BHe⁶⁺ at a bond length of 0.6, lowest π state: a moment bootstrap for the energy, and which identities to add

An electron moves around two fixed nuclei on the z axis: A, of charge 5, at z = −0.3, and B, of charge 2, at z = 0.3. The boron nucleus is A, not B. The electron's distances are a from A and b from B. E is the lowest level with angular momentum 1 about the z axis. In atomic units, without the constant Coulomb energy between A and B,
  H = −∇²/2 + V, with V = −5/a − 2/b.
A large variational calculation gives E ≈ −5.36871 (computed), and the continuum for this symmetry starts at 0. The task is to prove a lower bound without a basis set.

The configurations are |a − b| ≤ 0.6 ≤ a + b. Let c = (a² + b² − 0.36)/(2ab), the cosine of the angle between the directions to A and B. The lowest state is unique and has no nodes beyond those that its symmetry forces, so it is χ times a function of a and b, where χ = x + iy. As ∇²χ = 0, ∇²(χf) = χΔf, where Δf = ∇²f + 2∇χ·∇f/χ. Then
  |∇a|² = 1, |∇b|² = 1, ∇a·∇b = c, Δa = 4/a, Δb = 4/b.

Let ψ be the lowest state, ⟨X⟩ the mean of X with weight |ψ|², and g = ∇ ln(ψ/χ). For any function f, ⟨f(H − E)⟩ = 0, which after integrating by parts reads
  ⟨f|g|²/2 + f(V − E) − Δf/4⟩ = 0.
For any vector field Y, integrating by parts gives
  ⟨Y·g + div Y/2⟩ = 0,
where div includes the weight |χ|², so that div(h∇v) = ∇h·∇v + hΔv. Here Y and ∇f must stay bounded near the charges, have no jumps, and grow at most like a power, so that no boundary term is left. The bootstrap keeps a few of these identities, forgets that they come from a wave function, and allows any probability distribution of the configuration and of g that satisfies them. The bound is the lowest energy of any allowed distribution. An identity that this distribution already satisfies can't improve it alone. One that it violates may not either, if other distributions tie with it. To prove a bound, add the identities with multipliers, so that f and Y become sums. Completing the square in g gives
  ⟨f(V − E) − Δf/4 + div Y/2 − |Y|²/(2f)⟩ ≤ 0, provided that f ≥ 0.
So if the function in these brackets is nowhere negative with E₀ in place of E, then (E − E₀)⟨f⟩ ≥ 0, and E ≥ E₀. “Proved” means that this was verified rigorously for all configurations by Bernstein subdivision. Proved bounds are rounded down, and the gaps and their percentages come from the bounds and E as printed. Limits are for ε → 0⁺, and a vanishing probability can still add to a mean that is large there. The distributions are rounded, so they meet even the kept identities only to within about 3% of their terms.

Each round scans a list of 21 simple identities for single additions, taking each f with its matching Y. It also looks for groups, by adding all the identities up to some degree and, if they gain, dropping the least useful in turn. It sets aside additions that gain too little, are numerically doubtful, or would bring more than 6 new identities or 17 in all. Of the rest it keeps the one with the largest estimate of ln(old gap/new gap)/(n + 1), even if another has a better bound. Here n is the number of identities added, and the gap is to the computed E. Any other additions shown are picked afterwards, and only if their bounds are worse and don't nearly tie. The tests on the distributions also come afterwards, and play no part in the choice.

Start with (1), (2) and (3):
  (1) f = 1: ⟨|g|²⟩/2 − 5⟨1/a⟩ − 2⟨1/b⟩ − E = 0.
  (2) Y = ∇a: ⟨∇a·g⟩ + 2⟨1/a⟩ = 0.
  (3) Y = ∇b: ⟨∇b·g⟩ + 2⟨1/b⟩ = 0.
With f = 1 and Y = 2.5∇a + ∇b, E ≥ −6.13 is proved, which leaves a gap of 0.76 to the computed E.
The allowed distribution with the lowest energy is about this one (computed), which no wave function has:
  probability 1 at a = 1, b = 1.6 (on the axis, on the side of A), with g = −2.5∇a − ∇b
  probability 1.1ε at a = 0.6 + ε, b = ε (at B), with g = −2.5∇a − ∇b
  probability 0.75ε at a = ε, b = 0.6 + ε (at A), with g = −2.5∇a − ∇b

Round 1. Some of the candidate identities, tested on this distribution with E = −6.13:
  (4) f = b: ⟨b|g|²⟩/2 − ⟨1/b⟩ − 2 − 5⟨b/a⟩ − E⟨b⟩ = 0.
    Here the left side is 9.8 − 1.7 − 2.0 − 10.3 + 9.8 ≈ 5.6.
  (5) Y = b∇a: ⟨b∇a·g⟩ + 2⟨b/a⟩ + ⟨c⟩/2 = 0.
    Here the left side is −5.60 + 4.10 + 0.50 ≈ −1.00.
  (6) Y = a∇a: ⟨a∇a·g⟩ + 5/2 = 0.
    Here the left side is −3.50 + 2.50 ≈ −1.00.
  (7) f = ab: ⟨ab|g|²⟩/2 − ⟨a/b⟩ − ⟨b/a⟩ − 2⟨a⟩ − 5⟨b⟩ − ⟨c⟩/2 − E⟨ab⟩ = 0.
    Here the left side is 9.80 − 1.29 − 2.05 − 2.00 − 8.00 − 0.50 + 9.81 ≈ 5.77.
  (8) Y = ab∇a: ⟨ab∇a·g⟩ + 5⟨b⟩/2 + ⟨ac⟩/2 = 0.
    Here the left side is −5.60 + 4.00 + 0.50 ≈ −1.10.
  (9) Y = ab∇b: ⟨ab∇b·g⟩ + 5⟨a⟩/2 + ⟨bc⟩/2 = 0.
    Here the left side is −5.60 + 2.50 + 0.80 ≈ −2.30.
  (10) f = a: ⟨a|g|²⟩/2 − ⟨1/a⟩ − 5 − 2⟨a/b⟩ − E⟨a⟩ = 0.
    Here the left side is 6.13 − 1.75 − 5.00 − 2.57 + 6.13 ≈ 2.94.
  (11) Y = a∇b: ⟨a∇b·g⟩ + 2⟨a/b⟩ + ⟨c⟩/2 = 0.
    Here the left side is −3.50 + 2.57 + 0.50 ≈ −0.43.
Adding identities to those kept so far would give (computed):
  (4), (5) and (6): E ≥ −5.47
  (7), (8) and (9): no gain (meaning under about 1% of what is left to gain)
  (6), (10) and (11): E ≥ −6.07
Keep (4), (5) and (6). Leaving one of them out would give, for example (computed):
  (4) and (5) alone: E ≥ −6.09
  (4) and (6) alone: no gain
With f = 1 + 1.05b and Y = (1.675 − 0.62a + 4b)∇a + 1.86∇b, E ≥ −5.478 is proved, which leaves a gap of 0.11.
The allowed distribution with the lowest energy is about this one (computed), which no wave function has:
  probability 0.65 at a = 0.75, b = 0.54 (on the side of B), with g = −2.15∇a − 1.19∇b
  probability 0.35 at a = 0.89, b = 1.49 (on the axis, on the side of A), with g = −2.76∇a − 0.73∇b
  probability 0.29ε at a = ε, b = 0.6 + ε (at A), with g = −2.5∇a − 1.14∇b

Round 2. Some of the candidate identities, tested on this distribution with E = −5.478:
  (12) Y = b∇b: ⟨b∇b·g⟩ + 5/2 = 0.
    Here the left side is −2.70 + 2.50 ≈ −0.20.
  (7) as above.
    Here the left side is 4.03 − 1.11 − 1.23 − 1.60 − 4.36 − 0.37 + 3.98 ≈ −0.66.
  (8) as above.
    Here the left side is −2.38 + 2.18 + 0.30 ≈ 0.10.
  (9) as above.
    Here the left side is −2.28 + 2.00 + 0.37 ≈ 0.09.
  (11) as above.
    Here the left side is −2.31 + 2.22 + 0.37 ≈ 0.28.
Adding identities to those kept so far would give (computed):
  (12): E ≥ −5.450
  (7), (8) and (9): E ≥ −5.474
  (11): E ≥ −5.439
Keep (11). With f = 1 + 0.813b and Y = (2.23 − 0.62a + 2.7b)∇a + (1.216 + 0.6a)∇b, E ≥ −5.441 is proved, which leaves a gap of 0.072.
The allowed distribution with the lowest energy is about this one (computed), which no wave function has:
  probability 0.58 at a = 0.6, b = 0.63 (on the side of A), with g = −2.35∇a − 1.04∇b
  probability 0.29 at a = 0.6, b = 1.2 (on the axis, on the side of A), with g = −2.58∇a − 0.798∇b
  probability 0.13 at a = 1.19, b = 0.59 (on the axis, on the side of B), with g = −2.09∇a − 1.3∇b
  probability 0.11ε at a = 1/ε, b = 1/ε + 0.6 (far away, on the axis, on the side of A), with g = −2.56∇a − 0.74∇b

Round 3. Some of the candidate identities, tested on this distribution with E = −5.441:
  (7) as above.
    Here the left side tends to +∞.
  (9) as above.
    Here the left side tends to −∞.
  (8) as above.
    Here the left side tends to −∞.
  (13) f = a²: ⟨a²|g|²⟩/2 − 5/2 − 2⟨a²/b⟩ − 5⟨a⟩ − E⟨a²⟩ = 0.
    Here the left side tends to +∞.
  (14) Y = a²∇a: ⟨a²∇a·g⟩ + 3⟨a⟩ = 0.
    Here the left side tends to −∞.
  (15) Y = a²∇b: ⟨a²∇b·g⟩ + 2⟨a²/b⟩ + ⟨ac⟩ = 0.
    Here the left side tends to −∞.
  (12) as above.
    Here the left side is −2.63 + 2.50 ≈ −0.13.
  (16) f = b²: ⟨b²|g|²⟩/2 − 5/2 − 5⟨b²/a⟩ − 2⟨b⟩ − E⟨b²⟩ = 0.
    Here the left side tends to +∞.
  (17) Y = b²∇a: ⟨b²∇a·g⟩ + 2⟨b²/a⟩ + ⟨bc⟩ = 0.
    Here the left side tends to −∞.
  (18) Y = b²∇b: ⟨b²∇b·g⟩ + 3⟨b⟩ = 0.
    Here the left side tends to −∞.
  (10) as above.
    Here the left side is 4.08 − 1.56 − 5.00 − 1.92 + 4.28 ≈ −0.12.
Adding identities to those kept so far would give (computed):
  (7), (8) and (9): E ≥ −5.388
  (13), (14) and (15): E ≥ −5.407
  (12): E ≥ −5.434
  (16), (17) and (18): E ≥ −5.401
  (10): E ≥ −5.437
Keep (7), (8) and (9). Leaving one of them out would give, for example (computed):
  (7) and (9) alone: E ≥ −5.424
  (7) and (8) alone: E ≥ −5.426
With f = 1 + 0.21b + 0.022ab and Y = (2.187 − 0.625a + 1.1b + 0.37ab)∇a + (0.8196 + 0.58a − 0.44ab)∇b, E ≥ −5.3888 is proved, which leaves a gap of 0.020.
The allowed distribution with the lowest energy is about this one (computed), which no wave function has:
  probability 0.389 at a = 1.16, b = 1.3 (on the side of A), with g = −2.64∇a − 0.63∇b
  probability 0.35 at a = 0.55, b = 0.48 (on the side of B), with g = −2.23∇a − 0.924∇b
  probability 0.2 at a = 0.41, b = 1.01 (on the axis, on the side of A), with g = −2.62∇a − 0.72∇b
  probability 0.061 at a = 1.5, b = 0.9 (on the axis, on the side of B), with g = −2.25∇a − 0.899∇b
  probability 0.0035ε² at a = 1/ε + 0.6, b = 1/ε (far away, on the axis, on the side of B), with g = −16.8∇a + 20∇b

Round 4. Some of the candidate identities, tested on this distribution with E = −5.3888:
  (10) as above.
    Here the left side is 3.93 − 1.50 − 5.00 − 1.86 + 4.40 ≈ −0.03.
  (12) as above.
    Here the left side is −2.63 + 2.50 ≈ −0.13.
Adding identities to those kept so far would give (computed):
  (10): no gain
  (12): E ≥ −5.3837
Keep (12). With f = 1 + 0.102b + 0.02ab and Y = (2.2475 − 0.596a + 0.75b + 0.34ab)∇a + (0.731 + 0.58a − 0.06b − 0.4ab)∇b, E ≥ −5.384 is proved, which leaves a gap of 0.015.
The allowed distribution with the lowest energy is about this one (computed), which no wave function has:
  probability 0.432 at a = 0.46, b = 0.75 (on the side of A), with g = −2.45∇a − 0.752∇b
  probability 0.38 at a = 1.17, b = 1.34 (on the side of A), with g = −2.64∇a − 0.6∇b
  probability 0.13 at a = 0.68, b = 0.37 (on the side of B), with g = −2.11∇a − 0.961∇b
  probability 0.058 at a = 1.54, b = 0.94 (on the axis, on the side of B), with g = −2.25∇a − 0.879∇b

Round 5. Some of the candidate identities, tested on this distribution with E = −5.384:
  (18) as above.
    Here the left side is −2.76 + 2.81 ≈ 0.05.
  (14) as above.
    Here the left side is −2.50 + 2.46 ≈ −0.04.
  (15) as above.
    Here the left side is −2.29 + 1.64 + 0.65 ≈ 0.00.
  (10) as above.
    Here the left side is 3.89 − 1.49 − 5.00 − 1.86 + 4.42 ≈ −0.04.
Adding identities to those kept so far would give (computed):
  (14), (15) and (18): E ≥ −5.3794
  (15): no gain
  (10): E ≥ −5.3823
Keep (14), (15) and (18). Leaving one of them out would give, for example (computed):
  (15) and (18) alone: E ≥ −5.3827
  (14) and (18) alone: E ≥ −5.3804
With f = 1 + 0.055b + 0.02ab and Y = (2.3411 − 0.37a + 0.46b − 0.13a² + 0.25ab)∇a + (0.64974 + 0.59a − 0.18b + 0.1a² − 0.32ab + 0.05b²)∇b, E ≥ −5.3798 is proved, which leaves a gap of 0.011.
One more round was tried, but did not end in a better proved bound.

With 14 identities, the gap is 1.5% of the first one, and 0.21% of the binding energy.